The head of the 2 ← 0 band of ¹³³Cs¹²C

For the ⁴Σ⁻ state of ¹³³Cs¹²C, with electron spin ignored, let ρ = r/(2.769 Å) > 0 be the scaled bond length and z = 1 − 1/ρ. At rotational quantum number J, in cm⁻¹,

H_J = 0.1998(−d²/dρ² + J(J + 1)/ρ²) + V, V = 110600z² − 99000z³ − 188000z⁴ − 61000z⁵ + 2800000z⁶.

The constant B = 0.1998 belongs to the reduced mass 11.006 u. V was fitted to B3LYP/def2-TZVPP energies from 2.42 to 3.35 Å (rms error 1 cm⁻¹ about its unrounded minimum) and made to keep a single well outside that range; the rounded numbers define H_J.

Its eigenvalues are E(v, J), v = 0, 1, …. The R branch has lines R(J) = E(2, J + 1) − E(0, J). Find a J at which they stop rising and turn back, and prove it. All claims are about this model, not about experiment.

Bounds, including derived ones, are rounded outwards (lower ones down, upper ones up). Widths come from the rounded bounds, not all of which are printed.

An uncertified grid solution has rotational constants B₀ = 0.199033 and B₂ = 0.195922. With m = J + 1 the lines are then near 583.13 + 0.394955m − 0.003111m², highest at J ≈ 62.48. The centrifugal term −4Dm³, with D = 0.1998²/110600 = 3.61×10⁻⁷, moves this to 59.9, and the grid's own lines peak at J = 59. A proof needs opposite signs for

R(59) − R(58) = E(2, 60) − E(2, 59) − E(0, 59) + E(0, 58),
R(60) − R(59) = E(2, 61) − E(2, 60) − E(0, 60) + E(0, 59).

Upper bounds alone decide neither. Sharp lower bounds up to v = 2 need a rough one on v = 3. Sturm's theorem gives V ≥ 83800z² on z < 1. This Kratzer potential has the exact levels 83800·(1 − g/n²), with g = 83800/0.1998 = 419419.419 and n = v + ½ + √(g + (J + ½)²). Hence E(3, 58) ≥ 1565.8 (n = 653.762770), E(3, 59) ≥ 1588.6 (n = 653.853496), E(3, 60) ≥ 1611.8 (n = 653.945747) and E(3, 61) ≥ 1635.4 (n = 654.039522).

At J = 60, the 3 functions ρ^(730 + k) exp(−720ρ), k = 0, 1, 2, have Ritz values θ = 871.741, 1159.573, 1443.623, rounded up. The residuals (H − θᵢ)φᵢ of the Ritz vectors have the Gram matrix

G ≈ [21.135, −6.6970, −3.2376; −6.6970, 82.456, −22.190; −3.2376, −22.190, 198.30].

The distances to 1611.8 are d = 740.06, 452.23, 168.18. Lehmann's lower bounds are the eigenvalues of the matrix form of Temple's formula,

θᵢδᵢⱼ − Gᵢⱼ/√(dᵢdⱼ) ≈ [871.712, 0.012, 0.009; 0.012, 1159.390, 0.080; 0.009, 0.080, 1442.444],

namely E(0, 60) ≥ 871.712, E(1, 60) ≥ 1159.390 and E(2, 60) ≥ 1442.443.

The table's first two rows take their upper bounds from ρ^730 to ρ^732, times exp(−720ρ), and each later row adds one power at either end. Widths of enclosures are relative to 2B = 0.3996, the spacing of lines near the band's origin. Bounds that are not printed are kept to 7 decimals. Lehmann's times leave out optimizing the Kratzer potential and the exponents.

lower bounds | width of E(0, 60) | width of E(2, 60) | R(59) − R(58) | R(60) − R(59) | time
Kratzer | 4800% | 20900% | [−103, 103] | [−103, 103] | 200 ms
Lehmann, 3 functions | 7.3% | 295% | [−1.3, 1.3] | [−1.3, 1.3] | 20 ms
Lehmann, 5 functions | 0.0035% | 285% | [−1.2, 1.2] | [−1.2, 1.2] | 20 ms
Lehmann, 7 functions | 2.5×10⁻⁵% | 0.28% | [0.0031, 0.0054] | [−0.0039, −0.0017] | 30 ms
Lehmann, 9 functions | 2.5×10⁻⁵% | 0.029% | [0.00409, 0.00432] | [−0.00293, −0.00268] | 40 ms
Lehmann, 11 functions | 2.5×10⁻⁵% | 0.00010% | [0.0042067, 0.0042077] | [−0.0028045, −0.0028034] | 40 ms

Both signs are first decided with 7 functions. The last row gives

J | E(0, J) | E(2, J + 1) | R(J)
58 | [824.9577216, 824.9577217] | [1420.1946678, 1420.1946682] | [595.2369461, 595.2369466]
59 | [848.1459188, 848.1459189] | [1443.3870722, 1443.3870726] | [595.2411533, 595.2411538]
60 | [871.7167912, 871.7167913] | [1466.9551406, 1466.9551411] | [595.2383493, 595.2383499]

So the R branch of ¹³³Cs¹²C turns back at J = 59, about 12.1 cm⁻¹ above the band's origin. The rigid estimate 62.48 is 3 lines too late, and the corrected one, 59.9, is 1 line too late.

Gaps and ratios use the printed bounds unless stated. Intermediate decimals and uncertified values are each rounded from full precision, but the formula for the lines and both estimates of J use the printed constants.